Ground-state bootstrap of a double well coupled to two harmonic modes

On the whole of ℝ³, with ħ = 1, H = 0.5p_x² + 0.25p_y² + 0.5p_z² + V and
  V = 0.25(x² − 2)² + (y − x²/2)² + 2(z − x/2)².
Bound the ground energy E₀ on both sides.

Bounds, including derived ones, are rounded outwards (lower ones down, upper ones up). Widths, growth factors and percentages come from the printed numbers, and keep two significant digits.

Expanded, V = 0.5x⁴ − x²y − 0.5x² − 2xz + y² + 2z² + 1. The ground state is invariant under (x, z) → (−x, −z). The partial derivatives of V are
  V_x = 2x³ − 2xy − x − 2z
  V_y = −x² + 2y
  V_z = −2x + 4z
Stationarity, ⟨[H, O]⟩ = 0, gives
  O = xp_x: ⟨p_x²⟩ = 2⟨x⁴⟩ − 2⟨x²y⟩ − ⟨x²⟩ − 2⟨xz⟩
  O = yp_y: ⟨p_y²⟩ = −2⟨x²y⟩ + 4⟨y²⟩
  O = zp_z: ⟨p_z²⟩ = −2⟨xz⟩ + 4⟨z²⟩
  O = p_y: −⟨x²⟩ + 2⟨y⟩ = 0
  O = xp_z − zp_x: −2⟨x³z⟩ + 2⟨xyz⟩ − 2⟨x²⟩ + 5⟨xz⟩ + 2⟨z²⟩ = 0
So E₀ = ⟨ε⟩, with ε = 1.5x⁴ − 2.5x²y − x² − 4xz + 2y² + 4z² + 1.

Every state has ⟨O†O⟩ ≥ 0, and the ground state also has ⟨O†[H, O]⟩ ≥ 0, as O cannot lower its energy. For O = ∂_x + W, with a polynomial W, these are ⟨P⟩ ≥ 0 and ⟨N⟩ ≥ 0, where
  P = xV_x + W² − W_x, N = ½V_xx − 2WV_x + 0.5W_x² + 0.25W_y² + 0.5W_z², and likewise in the other variables, with their own ⟨p²⟩ from above as the first term of P.

From below:
  O = ∂_x + 0.6x − 0.8z: P₁ = 2x⁴ − 2x²y − 0.64x² − 2.96xz + 0.64z² − 0.6
  O = ∂_y + 2y − x²: P₂ = x⁴ − 6x²y + 8y² − 2
  O = ∂_z − 0.8x + 1.8z: P₃ = 0.64x² − 4.88xz + 7.24z² − 1.8
  ε − 0.5P₁ − 0.25P₂ − 0.5P₃ = 0.25x⁴ − x² − 0.08xz + 0.06z² + 2.7
This equals 1.6 + Σ vᵀGv, where the positive pivots of G's Gaussian elimination show that it is a sum of squares:
  v = (x², 1), G = [0.25, −0.515; −0.515, 1.1], pivots ≈ 0.25, 0.039
  v = (z, x), G = [0.06, −0.04; −0.04, 0.03], pivots ≈ 0.060, 0.0033
Hence E₀ ≥ 1.6.

Give weight 1 to x and weight 2 to y, z and each momentum. Both conditions, for all O up to a total weight, and stationarity, for products of two such O, form a semidefinite program in the moments. Its least and greatest ⟨H⟩ bound E₀, and its duals are checked exactly. The width between the bounds is relative to the zero-point energy, E₀ − min V ≈ 2.46.

constraints | free moments | lower | upper | width | seconds
⟨V⟩ with position moments only | 7 | 0 | none | — | 0.01
weight 2, without ⟨O†[H, O]⟩ ≥ 0 | 6 | 1.66 | none | — | 0.02
weight 2 (8 operators) | 6 | 1.66 | 2.73 | 0.43 | 0.04
weight 3 (14 operators) | 15 | 2.417 | 2.64 | 0.091 | 0.06
weight 4 (35 operators) | 33 | 2.46454 | 2.4664 | 7.6×10⁻⁴ | 0.3
weight 5 (56 operators) | 71 | 2.4648884 | 2.464923 | 1.4×10⁻⁵ | 2
weight 6 (112 operators) | 117 | 2.46489547 | 2.46489553 | 2.4×10⁻⁸ | 16

Trial states give E₀ ≤ 2.76 (Hartree product) and E₀ ≤ 2.4649018 (24 oscillator states a variable). The bootstrap's upper bound passes the first at weight 2.

With constraints left out at weight 4, each bound's distance from the opposite end of the best interval, [2.46489547, 2.46489553], grows by the factor in brackets:

restriction | lower | upper
momenta appear in no product | 2.387 (×220) | 2.72 (×170)
⟨O†O⟩ only without momenta | 1.84 (×1800) | 2.537 (×48)
⟨O†O⟩ only to weight 3 | 2.4620 (×8.1) | 2.508 (×29)
no O of weight 4 acts on x | 2.432 (×93) | 2.63 (×110)
no O of weight 4 acts on y | 2.4624 (×7.0) | 2.499 (×23)

The same constraints bound other means. The further columns are uncertified.

mean of | certified at weight 4 | a loose optimum at weight 2, without ⟨O†[H, O]⟩ ≥ 0 | Hartree product state
y | [0.4773, 0.4799] | 1.02 | 0.44
x² | [0.9547, 0.9598] | 2.049 | 0.88
y² | [0.5442, 0.5467] | 1.30 | 0.44
z² | [0.4302, 0.4318] | 0.69 | 0.38
x²y² | [0.7411, 0.7473] | not fixed | 0.39
y²z² | [0.2829, 0.2851] | not fixed | 0.17
xz | [0.3923, 0.3952] | 0.92 | 0.26
x⁴ | [1.851, 1.865] | 4.200 | 1.49
p_x² | [0.6854, 0.6907] | 0.31 | 0.81

The loose optimum has ⟨x⁴⟩/⟨x²⟩² = 1.00, as if |x| took a single value, while the true ratio is in [2.009, 2.047]. The covariance of x² and y² is in [0.216, 0.228], so they are correlated. A Gaussian with variances 0.45, 0.25 and 0.25, centred at (0, 0.22, 0), gives E₀ ≤ 2.806, above the best upper bound by 14% of the zero-point energy.